A lower bound from overlapping impurity models for the cyclononatetraenyl radical in the Hubbard model

The molecule is C₉H₉, with the SMILES [CH]1C=CC=CC=CC=C1. Its nine carbons, numbered in that order, have one π orbital each, and the nine bonds are 1–2–…–9 and 1–9. The Hamiltonian is H = −t Σ hᵢⱼ + U Σ nᵢ↑nᵢ↓, where hᵢⱼ = Σσ (c†ᵢσ cⱼσ + h.c.) hops along a bond. Here t = 1 and U = 3, so energies are in units of t.

We bound E₀, the lowest energy of this finite lattice model with nine π electrons, by writing H as small impurity models plus free electrons.

Bounds are rounded outwards (lower ones down, upper ones up). Gaps and their percentages come from the printed numbers.

The Hückel levels are −2, −1.532 (twice), −0.347 (twice), 1 (twice) and 1.879 (twice), so nine free electrons leave an open shell, with three in the two orbitals at −0.347. The best determinant found gives −4.973 and a Lanczos vector of spin 1/2 over 15,876 determinants gives E₀ ≤ −6.037. The difference, 1.064, serves as the correlation energy.

Let P be the spin-summed density matrix of free electrons at a temperature τ. For τ = 0.7, the best of seven tried for single atoms, the chemical potential is −0.001 and the occupations, each rounded from its full value, are 1.89, 1.80 (×2), 1.24 (×2), 0.39 (×2) and 0.13 (×2). In P, atom i is tied to just one other orbital, its bath fᵢ ∝ Σ Pᵢⱼcⱼ over j ≠ i. Since 3n↑n↓ = 1.5(n − 1)² + 1.5(n − 1), we take from H, for each atom, the two-orbital piece 1.5(nᵢ − 1)² − vΣσ(c†ᵢσfᵢσ + h.c.) + a(nᵢ − 1) + b(Σσ f†ᵢσfᵢσ − 1), with fᵢ normalized. What remains has no interaction, and the lowest energies of all the parts add up to a lower bound, although the fᵢ overlap. A piece's lowest energy is taken over all electron numbers. Below, fᵢ is row i of 100P, rounded and without its smallest entries, for the first of the equivalent atoms; v, a and b are tuned; and the slack is the piece's mean in the symmetry-averaged trial state less its bound.

atoms | fᵢ ∝ | v | a | b | energy ≥ | slack
1, 2, 3, 4, 5, 6, 7, 8, 9 | 49c₂ + 49c₉ − 6c₄ − 6c₇ | 0.6 | −0.15 | −0.15 | −0.6651 | 0.141

The 9 pieces add up to at least −5.9859. H's one-body matrix less theirs has eigenvalues e = −0.144, 0.214 (twice), 0.215 (twice), 0.216 (twice) and 0.778 (twice), and the remainder is Σ e(n − 1) over those orbitals. With 9 electrons Σ e(n − 1) is at least −1.490, so E₀ ≥ −1.49 − 5.9859 = −7.4759. The 9 pieces' slacks add up to 1.269, which is 88% of the 1.4389 between this and the upper bound.

With P unrounded, τ sets how far the baths reach. A piece can also be a bond with its baths (orthogonalized to it and each other), any one-body terms and tuned shares of U. Each bound is found and verified in about 0.02 s for atoms and 0.07 s for bonds, and gaps are shares of the correlation energy.

τ | neighbours' share of Σ Pᵢⱼ², i ≠ j | E₀ ≥ from 9 atoms | gap | E₀ ≥ from 9 bonds | gap
0.1 | 92% | −7.685 | 155% | −6.968 | 88%
0.2 | 93% | −7.678 | 154% | −6.961 | 87%
0.3 | 94% | −7.632 | 150% | −6.909 | 82%
0.5 | 97% | −7.513 | 139% | −6.766 | 69%
0.7 | 99% | −7.488 | 136% | −6.685 | 61%
1 | 99.6% | −7.516 | 139% | −6.670 | 59%
2 | >99.9% | −7.592 | 146% | −6.747 | 67%

At τ = 1, the 9 connected triples with their baths (up to six orbitals, 2.1 s) give E₀ ≥ −6.442, a gap of 38%. Without baths, the bounds and gaps are −11.171 (483%) for atoms, −9.714 (346%) for bonds, −7.596 (147%) for triples and −6.730 (65%) for connected sets of four. At best, −6.442 ≤ E₀ ≤ −6.037. At other U, the best of those temperatures give:

U | best determinant | E₀ ≤ | τ | E₀ ≥ from atoms | gap | τ | E₀ ≥ from bonds | gap
0.5 | −10.0618 | −10.0987 | 0.1 | −10.3603 | 709% | 0.1 | −10.2341 | 367%
1 | −8.959 | −9.108 | 0.1 | −9.586 | 321% | 0.2 | −9.393 | 191%
2 | −6.800 | −7.391 | 0.3 | −8.449 | 179% | 0.7 | −7.974 | 99%
4 | −3.843 | −5.016 | 1 | −6.539 | 130% | 1 | −5.597 | 50%
8 | −1.980 | −2.859 | 2 | −4.117 | 143% | 2 | −3.264 | 46%